The 2pσ level of NaF¹⁹⁺ at R = 0.4 bohr

An electron in ℝ³ has H = −½Δ − 11/r_A − 9/r_B in atomic units, with A and B fixed 0.4 apart. In ξ = (r_A+r_B)/0.4 and η = (r_B−r_A)/0.4, 2pσ has axial angular momentum m = 0, no node in ξ and one node in η. We enclose the 2pσ eigenvalue E.

Bounds are rounded outwards (lower ones down, upper ones up). Gaps and percentages come from the printed numbers, unless stated otherwise.

At R = 0 the level is the 2p state of charge 20, at −50. 1sσ and 2pσ never cross, so at large R they end at −121/2 (n = 1 on A) and −81/2 (n = 1 on B), 2pσ with parabolic numbers n₁ = 0, n₂ = 0. The multipole series −81/2 − 11/R estimates −68.0, without proof.

With E = −(25/2)p², 2r_Ar_B(H−E) splits into
X = −∂(ξ²−1)∂ + p²(ξ²−1) − 8ξ on ξ > 1 and Y = −∂(1−η²)∂ + p²(1−η²) − 0.8η on |η| < 1.
Let α be X's lowest eigenvalue, and β Y's second. Both grow with p, and they cancel at the p of 2pσ. So any p and λ with α ≥ λ ≥ −β prove E ≥ −(25/2)p², and the reverse inequalities prove the reverse.

For a lower bound take p = 2.31 and λ = −4.18, and put ν = 8/2p = 400/231 and x = 4.62(ξ−1). Expand in Laguerre functions, f = e^(−x/2) Σ cₖLₖ(x). X is the diagonal 9.24(k+1/2) − ν(ν−1) − 8, plus D†D with D = x d/dx + x/2 − 169/231. D†D is a sum of squares that link neighbouring k. Dropping the squares that reach k ≥ 2 can only lower X + 4.18. It leaves a diagonal tail ≥ 18.0 and this form, exact in the proof and rounded here:
−0.4668c₀² + 8.773c₁² + (0.7316c₀ + c₁)².
Gaussian elimination, here and below on the exact form, gives the pivots 0.0684 (c₀), 1.95 (c₁). Each negative one counts an eigenvalue under λ, and with no negative pivot, α ≥ −4.18.

On series Σ (2l+1)uₗPₗ(η) of Legendre polynomials, Y − 4.18 has the form Σ [(2l+1)(l²+l−4.98)uₗ² + 0.8(l+1)(uₗ−uₗ₊₁)² + 5.3361(l+1)(l+2)(uₗ−uₗ₊₂)²/(2l+3)]. Dropping the squares that reach l ≥ 5 leaves a tail ≥ 25.02 and this symmetric 5×5 band matrix:
l | diagonal | to l+1 | to l+2 | pivot
0 | −0.6226 | −0.8 | −3.557 | −0.623
1 | −0.1367 | −1.6 | −6.403 | 0.891
2 | 21.81 | −2.4 | −9.148 | 32.2
3 | 61.14 | −3.2 | – | 4.00
4 | 147.5 | – | – | 144
With one negative pivot, β ≥ 4.18 and E ≥ −(25/2)(2.31)² ≥ −66.8.

For an upper bound keep every square, but set the coefficients with k ≥ 2 or l ≥ 5 to zero, which can only raise α and β. At p = 2.29, λ = −4.2 and ν = 400/229, X + 4.2 gives
−0.5243c₀² + 8.636c₁² + (0.7467c₀ + c₁)² + (−0.2533c₁)²,
which is about −0.12 at (c₀, c₁) = (8, −1), so α < −4.2. Y − 4.2 gives Σ [(2l+1)(l²+l−5)uₗ² + 0.8(l+1)(uₗ−uₗ₊₁)² + 5.2441(l+1)(l+2)(uₗ−uₗ₊₂)²/(2l+3)]:
l | diagonal | to l+1 | to l+2 | pivot
0 | −0.7039 | −0.8 | −3.496 | −0.704
1 | −0.3071 | −1.6 | −6.293 | 0.602
2 | 21.49 | −2.4 | −8.990 | 29.5
3 | 72.55 | −3.2 | – | −10.2
4 | 165.5 | – | – | 164
With 2 negative pivots, β < 4.2 and E < −65.5.

Keeping N Laguerre and L Legendre terms, and tuning p, gives these bounds on E. The spreads are the distances between the two bounds on α, and on β, at the true p.
N | L | α spread | β spread | lower | upper | gap/(−E) | time
0 | 0 | – | – | −152 | none | – | 5 ms
2 | 3 | 0.0004 | 1 | −82.5 | −64.3 | 28% | 6 ms
2 | 5 | 0.0004 | 0.03 | −66.39 | −66.05 | 0.51% | 5 ms
2 | 7 | 0.0004 | 5×10⁻⁵ | −66.0724 | −66.0669 | 0.0083% | 5 ms
3 | 9 | 5×10⁻⁶ | 3×10⁻⁸ | −66.067862 | −66.067802 | 9.1×10⁻⁵% | 6 ms
4 | 9 | 1×10⁻⁷ | 3×10⁻⁸ | −66.0678169 | −66.0678147 | 3.3×10⁻⁶% | 5 ms
The first row, with no squares, solves 2p + 4/p − 16/p² = 6.8. With long cuts but one whole group of squares omitted, the bound is −122 without p²(1−η²) (85% too low), −80.8 without 0.8(1−η) (22% too low) and −71.3 without D†D (7.9% too low). The estimate −68.0 was 2.9% too low.

Uncertified, the eigenfunctions of X and Y for 2pσ have ⟨ξ⟩ = 1.253, ⟨ξ²⟩ = 1.631, ⟨η⟩ = −0.527 and ⟨η²⟩ = 0.617. So ⟨1/r_A⟩ = 5(1.253 − 0.527)/(1.631 − 0.617) = 3.58, ⟨1/r_B⟩ = 5(1.253 + 0.527)/(1.631 − 0.617) = 8.78. Their unrounded values give ⟨−½Δ⟩ = 52.3 and, by the virial theorem, dE/dR = 34.

Changing B's charge at R = 0.4, cuts that reach a gap of 0.01% before rounding give:
Z_B | p | N | L | E
0 | 1.1 | 2 | 6 | [−15.127, −15.124]
2.25 | 1.4 | 2 | 6 | [−23.192, −23.189]
4.5 | 1.6 | 2 | 6 | [−33.951, −33.947]
6.75 | 2.0 | 2 | 6 | [−48.099, −48.094]
9 | 2.3 | 2 | 6 | [−66.073, −66.066]